Casimir bounds for Ni₈Mn₂ as a 10-site fragment of the simple cubic lattice

Sites 1, 2, 5…10 are Ni²⁺ (s = 1); sites 3, 4 are Mn²⁺ (s = 5/2). H = Σ J Sᵢ·Sⱼ over 15 bonds (model values, cm⁻¹):
J = 20 on 1–2, 1–7, 2–8, 5–6, 5–7, 6–8, 7–8, 7–9, 8–10, 9–10
J = 2 on 1–3, 2–4, 3–4, 3–9, 4–10
Bound E₀, the lowest of its 236,196 energies, by splitting H into solvable pieces.

Bounds, including those in the coupled state's steps, are rounded outwards (lower ones down, upper ones up). Gaps, the slack and its shares come from the printed numbers.

If H is a sum of pieces, E₀ is at least the sum of their lowest eigenvalues. S(A) sums the spins on the sites A, so S(A)² = Σ s(s+1) + 2Σ Sᵢ·Sⱼ. Two such spins of sizes a and b, coupled to c (written a ⊗ b → c), have S(A)·S(B) = [c(c+1) − a(a+1) − b(b+1)]/2. Images are under the 4 symmetries generated by (1 2)(3 4)(5 6)(7 8)(9 10) and (1 9)(2 10).

Minimizing each bond, E₀ ≥ −10×20×1×(1 + 1) − 4×2×1×(5/2 + 1) − 2×(5/2)×(5/2 + 1) = −445.5. That would need S₇·S(1,5,8,9) = −4×2 = −8, below its minimum −5.

A star is a site with some of its neighbours. A linear program shares the couplings among stars:
  10 S₇·S(1,5,8,9) ≥ −10×1×(4 + 1) = −50; likewise S₈·S(2,6,7,10)
  S₁·S(2,3,7) ≥ −1×(9/2 + 1) = −5.5; likewise S₂·S(1,4,8), S₉·S(3,7,10) and S₁₀·S(4,8,9)
  S₃·S(1,4,9) ≥ −(5/2)×(9/2 + 1) = −13.75; likewise S₄·S(2,3,10)
  9 S₁·S(2,7) ≥ −9×1×(2 + 1) = −27; likewise S₂·S(1,8), S₉·S(7,10) and S₁₀·S(8,9)
  10 S₅·S(6,7) ≥ −10×1×(2 + 1) = −30; likewise S₆·S(5,8)
Pairs in several pieces get their full J: 2×9 + 2×1 = 20 on 1–2; 2×1 = 2 on 1–3, 3–4; 10 + 9 + 1 = 20 on 1–7; 2×10 = 20 on 5–6, 5–7, 7–8 (and pairs equivalent by symmetry). So E₀ ≥ −2×50 − 4×5.5 − 2×13.75 − 4×27 − 2×30 = −317.5. Bicliques such as S(1,4)·S(2,3) gain nothing.

Any state's mean energy bounds E₀ from above. A collinear state with 2, 3, 6, 7, 10 down satisfies every bond and gives −10×20 − 12.5 − 4×5 = −232.5. In a coupled state Sᵢ acts as gᵢS(A) (projection theorem), with g = 1 at first. Joining A to B adds the energy K times the product S(A)·S(B), where K = Σ J gᵢgⱼ over the bonds between them:
  Align S(2,3,7) to 9/2: g = 2/9 for s = 1 and 5/9 for s = 5/2.
  Align S(4,8,9) to 9/2: g = 2/9 for s = 1 and 5/9 for s = 5/2.
  S₁ with S(2,3,7), 1 ⊗ 9/2 → 7/2: product (15.75 − 2 − 24.75)/2 = −5.5, K = 2×20×(2/9) + 2×(5/9) = 10, energy −55; g scales by (2 − 5.5)/15.75 = −2/9 and 11/9.
  S(1,2,3,7) with S₆, 7/2 ⊗ 1 → 9/2: product (24.75 − 15.75 − 2)/2 = 3.5, K = 0, energy 0; g scales by (15.75 + 3.5)/24.75 = 7/9 and 2/9.
  S(1,2,3,6,7) with S₅, 9/2 ⊗ 1 → 7/2: product (15.75 − 24.75 − 2)/2 = −5.5, K = 20×(2/9) + 20×(154/729) = 6320/729, energy < −47.68; g scales by (24.75 − 5.5)/15.75 = 11/9 and −2/9.
  S(1,2,3,5,6,7) with S₁₀, 7/2 ⊗ 1 → 9/2: product (24.75 − 15.75 − 2)/2 = 3.5, K = 0, energy 0; g scales by (15.75 + 3.5)/24.75 = 7/9 and 2/9.
  S(1,2,3,5,6,7,10) with S(4,8,9), 9/2 ⊗ 9/2 → 0: product (0 − 24.75 − 24.75)/2 = −24.75, K > 6.8427, energy < −169.35.
So E₀ ≤ −55 − 47.68 − 169.35 = −272.03, with S = 0.

method | certified E₀ | relative gap to −293.54
15 bonds | ≥ −445.50 | 52%
+ 48 stars | ≥ −317.50 | 8.2%
+ 7 bicliques | ≥ −317.50 | 8.2%
+ mixtures of S(A)², S(B)², S(A)·S(B) (0.3 s) | ≥ −317.50 | 8.2%
SDP, ⟨O†O⟩ ≥ 0 for O linear in the spins (18 moments, <0.1 s) | ≥ −450.97 | 54%
SDP, O quadratic (336 moments, 0.2 s) | ≥ −295.28 | 0.59%
collinear | ≤ −232.50 | 21%
coupled | ≤ −272.03 | 7.3%
matrix-product state (51 multiplets kept, S = 0, 0.5 s) | ≤ −293.54 | 0

Uncertified ⟨Sᵢ·Sⱼ⟩, averaged over images, in the matrix-product state (coupled state in brackets): −1.49 (−1.22) on 1–2, −2.17 (−2.91) on 1–3, −1.21 (−1.16) on 1–7, −8.33 (−6.90) on 3–4, −1.57 (−1.22) on 5–6, −1.22 (−1.16) on 5–7, −1.15 (−1.10) on 7–8. The last split's slack, −293.54 + 317.5 = 23.96, divides among its pieces by how far their means in that state (from unrounded correlations) exceed their minima:
piece | mean | minimum | share with images
9 S₁·S(2,7) | −24.3 | −27 | 45%
10 S₅·S(6,7) | −27.86 | −30 | 18%
10 S₇·S(1,5,8,9) | −47.87 | −50 | 18%
S₁·S(2,3,7) | −4.87 | −5.5 | 11%
S₃·S(1,4,9) | −12.7 | −13.75 | 9%
Rounding makes the shares total 101%.